Free energy of the two-species Widom–Rowlinson gas on the square lattice with two types of bond

The infinite square lattice has a site at each integer (x,y). Sites that differ by (1,0) share a bond of type 1, and those that differ by (0,1) share a bond of type 2. Each site is empty (0, with n = 0) or holds a particle a or b (n = 1). cᵢⱼ is 1 for two particles of different species and otherwise 0. The Boltzmann weight has a factor (1 − cᵢⱼ) for each bond of type 1, (2/5)^cᵢⱼ for each bond of type 2 and 8^nᵢ for each site. Bound κ = lim Z^(1/N), where Z sums these weights on a rectangle of N sites with free boundaries. The free energy per site is −kT ln κ.

Bounds are rounded outwards (lower ones down, upper ones up), and the gaps between them come from the printed numbers.

Let λₙ and μₙ be the growth factors of Z per row on an open strip and on a cylinder, with rows of n sites along y. Building Z column by column instead uses a matrix S that is symmetric, because the weights are mirror symmetric. Rayleigh's principle for S, with half of a strip as trial vector, gives κ^(n−m) ≥ λₙ/λₘ for odd m < n, and tr Sⁿ gives κⁿ ≤ μₙ for even n (Calkin–Wilf).

Each growth factor is the top eigenvalue of a transfer matrix T. Rows equivalent under spatial symmetry or exchanging a with b form one class. Entry (i, j) sums the weights of all rows of class j that can follow one of class i. Rows that are forbidden, or that nothing can follow, are left out.

Strip of 1, on 0, a: T = [1 16; 1 8], so λ₁ = (9 + √113)/2 ≈ 9.8151.
Strip of 2, on 00, 0a, aa, ab: 5T = [5 160 640 256; 5 120 320 128; 5 80 320 0; 5 80 0 128] maps (48, 27, 22, 8) to (20688, 11544, 9440, 3424), so 11544/27 ≤ 5λ₂ ≤ 20688/48. Numerically, λ₂ ≈ 85.741.
Cylinder of 2, joined both ways round, on 00, 0a, aa, ab: 25T = [25 800 3200 512; 25 600 1600 256; 25 400 1600 0; 25 400 0 256] maps (45, 25, 22, 6) to (94597, 52861, 46325, 12661), so 94597/45 ≤ 25μ₂ ≤ 52861/25. Numerically, μ₂ ≈ 84.308.
Cylinder of 3, on 000, 00a, 0aa, 0ab, aaa, aab: 25T = [25 1200 9600 3840 25600 12288; 25 1000 6400 2560 12800 6144; 25 800 4800 1280 12800 2048; 25 800 3200 1920 0 4096; 25 600 4800 0 12800 0; 25 600 1600 1280 0 2048] maps (277, 155, 134, 39, 127, 22) to (5150621, 2880133, 2494701, 724717, 2368725, 409301), so 2880133/155 ≤ 25μ₃ ≤ 2368725/127. Numerically, μ₃ ≈ 745.50.

Each eigenvalue lies between a Rayleigh quotient and the largest ratio (Tv)ᵢ/vᵢ of a positive vector (Collatz–Wielandt), and what follows uses those enclosures unrounded, or the exact values. The table takes the best m, and gives the least gap so far in ln κ over the estimated entropy, Δ ≈ 0.37 per site.
n | m | κ ≥ | κ ≤ | gap/Δ | time
2 | 1 | 8.7356 | 9.1820 | 13% | <0.01 s
3 | 1 | 8.8056 | – | 11% | <0.01 s
4 | 3 | 8.9476 | 9.0413 | 2.8% | <0.01 s
5 | 3 | 8.9671 | – | 2.2% | <0.01 s
6 | 5 | 9.0075 | 9.0309 | 0.70% | 0.01 s
7 | 5 | 9.0129 | – | 0.54% | 0.01 s
8 | 7 | 9.0238 | 9.0296 | 0.17% | 0.1 s
9 | 7 | 9.0252 | – | 0.13% | 0.1 s
10 | 9 | 9.0279 | 9.0294 | 0.045% | 1 s
11 | 9 | 9.0283 | – | 0.033% | 1 s
12 | 11 | 9.028976 | 9.029309 | 0.010% | 16 s

The trial vector may also weight the states 0, a, b along each side of the strip: (2, 1, 2) lifts √(λ₃/λ₁) from 8.805695 to 9.029271, and (1, 1, 0) lifts √(λ₅/λ₃) from 8.96716 to 9.02914. Strips and cylinders with rows along x give 8.94 ≤ κ ≤ 9.05 up to n = 8.

Altogether 9.029271 ≤ κ ≤ 9.029309, so 2.2004716 ≤ ln κ ≤ 2.2004759. With all weights raised to the powers 1 ∓ 0.02, μ₁₂ gives κ ≤ 8.706107 and κ ≤ 9.366592. As ln κ is convex in that power, chords to κ ≥ 9.029271 bound its slope, the mean log weight per site: 1.822 ≤ ⟨ln w⟩ ≤ 1.834. So the entropy has 0.366 ≤ ln κ − ⟨ln w⟩ ≤ 0.379.